A sum of squares for the transverse-field Ising model on an infinite chain with bonds up to third neighbours

Each site has a spin ½ with Pauli matrices X, Y, Z, and a string is a product of these. H is the sum of h over all shifts of the site numbers. Enclose the ground-state energy per site, e₀, for
  (a) h = −Z₁Z₂ − 3Z₁Z₃ − Z₁Z₄ − 4X₁
  (b) h = −Z₁Z₂ − 4Z₁Z₃ − 4Z₁Z₄ − 2X₁
  (c) h = −Z₁Z₂ − Z₁Z₃ − Z₁Z₄ − 2X₁

Bounds are rounded outwards (lower ones down, upper ones up). Unless stated otherwise, percentages come from the rounded numbers as printed.

(a) Giving each term its own lowest eigenvalue, e₀ ≥ −9. The aim is to write the energy as a constant plus squares A†A, whose means cannot be negative. H is unchanged by shifts. Average the ground state over them, and write ≃ between operators that then have equal means. In A†A, two strings with real coefficients leave a cross term only if they commute, and a relative factor i reverses that. Take
  A₁ = 7 − 2Z₁Z₂ − 3Z₁Z₄ − 4X₁ − 3iZ₁Y₃ + 3iZ₂Y₃ − Z₁Z₅
    A₁†A₁ = 97 − 46Z₁Z₂ − 42Z₁Z₄ − 56X₁ − 14Z₁Z₅ + 12Z₂Z₄ + 4Z₂Z₅ + 6Z₄Z₅ + 24Y₁Y₃ ≃ 97 − 40Z₁Z₂ − 38Z₁Z₄ − 56X₁ − 14Z₁Z₅ + 12Z₁Z₃ + 24Y₁Y₃
  A₂ = 6Z₁ − 7Z₃ + Z₅ − 3iY₁ + 3iY₃
    A₂†A₂ = 104 − 84Z₁Z₃ + 12Z₁Z₅ − 36X₁ − 14Z₃Z₅ − 42X₃ − 18Y₁Y₃ ≃ 104 − 98Z₁Z₃ + 12Z₁Z₅ − 78X₁ − 18Y₁Y₃
Let W = 3A₁†A₁ + 4A₂†A₂, and compare it with the energy term by term:
operator | coefficient in W | in 120h
Z₁Z₂ | 3·(−40) = −120 | −120
Z₁Z₃ | 3·12 + 4·(−98) = −356 | −360
Z₁Z₄ | 3·(−38) = −114 | −120
X₁ | 3·(−56) + 4·(−78) = −480 | −480
Z₁Z₅ | 3·(−14) + 4·12 = 6 | 0
Y₁Y₃ | 3·24 + 4·(−18) = 0 | 0
1 | 3·97 + 4·104 = 707 | 0
So 120h ≃ W − 707 − 4Z₁Z₃ − 6Z₁Z₄ − 6Z₁Z₅. As ⟨W⟩ ≥ 0 and no string's mean exceeds 1 in size, e₀ ≥ (−707 − 4 − 6 − 6)/120 = −6.025.

For an upper bound, take these blocks side by side (unnormalized, with Z = 1 on ↑), repeated every two sites:
  5|↑⟩ + |↓⟩ on site 1, with ⟨X₁⟩ = 5/13, ⟨Z₁⟩ = 12/13
  5|↑⟩ + |↓⟩ on site 2, with ⟨X₂⟩ = 5/13, ⟨Z₂⟩ = 12/13
A term's mean is the product of its parts' means in the blocks. The terms of h and of its shift by 1 give e₀ ≤ [−(12/13)·(12/13) − 3·(12/13)·(12/13) − (12/13)·(12/13) − 4·(5/13) − (12/13)·(12/13) − 3·(12/13)·(12/13) − (12/13)·(12/13) − 4·(5/13)]/2 = −980/169 ≤ −5.7988.

Hence −6.025 ≤ e₀ ≤ −5.7988, a gap of 3.9% of the trial energy's depth below the spectrum's mean (at 0). A ring of 12 sites gives −5.811 (uncertified). Of the unrounded lower bound's slack in that ring, in shares rounded to add up, the squares in turn hold 79%, 10%, and the leftover terms 11%.

(b) Term by term, e₀ ≥ −11. Average as before. Take
  A₁ = 6Z₁Z₂ − 6Z₂Z₃ − iY₁Z₂ + iZ₂Y₃
    A₁†A₁ = 74 − 72Z₁Z₃ − 12X₁ − 12X₃ − 2Y₁Y₃ ≃ 74 − 72Z₁Z₃ − 24X₁ − 2Y₁Y₃
  A₂ = Z₁Y₂ + 4Z₁Y₄ − 4Z₂Y₄
    A₂² = 33 + 8Y₂Y₄ − 32Z₁Z₂ ≃ 33 + 8Y₁Y₃ − 32Z₁Z₂
  A₃ = 6Z₁ − 6Z₄ − iY₁
    A₃†A₃ = 73 − 72Z₁Z₄ − 12X₁
Let W = 4A₁†A₁ + A₂² + 4A₃†A₃:
operator | in W | in 72h
Z₁Z₂ | −32 | −72
Z₁Z₃ | 4·(−72) = −288 | −288
Z₁Z₄ | 4·(−72) = −288 | −288
X₁ | 4·(−24) + 4·(−12) = −144 | −144
Y₁Y₃ | 4·(−2) + 8 = 0 | 0
1 | 4·74 + 33 + 4·73 = 621 | 0
So 72h ≃ W − 621 − 40Z₁Z₂. Thus e₀ ≥ (−621 − 40)/72 = −661/72 ≥ −9.1806.

For an upper bound, take the uniform mixture with Z₂Z₄ = Z₂Z₅ = 1, repeated every two sites. Only products of the fixed strings have nonzero means, so ⟨Z₁Z₂⟩ = ⟨Z₁Z₃⟩ = ⟨Z₁Z₄⟩ = ⟨Z₂Z₃⟩ = 1, ⟨X₁⟩ = ⟨X₂⟩ = 0. The terms of h and of its shift by 1 give e₀ ≤ [−1 − 4 − 4 − 1 − 4 − 4]/2 = −9.

Hence −9.1806 ≤ e₀ ≤ −9, a gap of 2.0% of the trial energy's depth below the spectrum's mean (at 0). A ring of 12 sites gives −9.111. The squares hold 18%, 28%, 44%, and the leftover terms 10%.

(c) Term by term, e₀ ≥ −5. Average as before. Take
  A₁ = 8 − 2Z₁Z₂ − 4Z₁Z₄ − 8X₁ + Z₂Z₄ − 2iY₁Z₂ − 3iY₁Z₃
    A₁†A₁ = 162 − 72Z₁Z₂ − 68Z₁Z₄ − 120X₁ + 32Z₂Z₄ + 12X₁Z₂Z₃ + 24X₁Z₃Z₄ − 48Z₁Z₃ + 12Z₂Z₃ ≃ 162 − 60Z₁Z₂ − 68Z₁Z₄ − 120X₁ − 16Z₁Z₃ + 12X₁Z₂Z₃ + 24X₁Z₃Z₄
  A₂ = 5 − 6Z₁Z₃ + iY₁Z₂ + 2iZ₁Y₃ + 2iY₁Z₄
    A₂†A₂ = 70 − 60Z₁Z₃ − 12X₁Z₂Z₃ − 24X₃ − 24X₁Z₃Z₄ + 4Z₂Z₄ ≃ 70 − 56Z₁Z₃ − 12X₁Z₂Z₃ − 24X₁ − 24X₁Z₃Z₄
Let W = A₁†A₁ + A₂†A₂:
operator | in W | in 72h
Z₁Z₂ | −60 | −72
Z₁Z₃ | −16 − 56 = −72 | −72
Z₁Z₄ | −68 | −72
X₁ | −120 − 24 = −144 | −144
X₁Z₂Z₃ | 12 − 12 = 0 | 0
X₁Z₃Z₄ | 24 − 24 = 0 | 0
1 | 162 + 70 = 232 | 0
So 72h ≃ W − 232 − 12Z₁Z₂ − 4Z₁Z₄. Thus e₀ ≥ (−232 − 12 − 4)/72 = −31/9 ≥ −3.4445.

For an upper bound, take these blocks side by side, repeated every two sites:
  6|↑⟩ + |↓⟩ on site 1, with ⟨X₁⟩ = 12/37, ⟨Z₁⟩ = 35/37
  6|↑⟩ + |↓⟩ on site 2, with ⟨X₂⟩ = 12/37, ⟨Z₂⟩ = 35/37
The terms of h and of its shift by 1 give e₀ ≤ [−(35/37)·(35/37) − (35/37)·(35/37) − (35/37)·(35/37) − 2·(12/37) − (35/37)·(35/37) − (35/37)·(35/37) − (35/37)·(35/37) − 2·(12/37)]/2 = −4563/1369 ≤ −3.3330.

Hence −3.4445 ≤ e₀ ≤ −3.3330, a gap of 3.3% of the trial energy's depth below the spectrum's mean (at 0). A ring of 12 sites gives −3.335. The squares hold 55%, 22%, and the leftover terms 23%.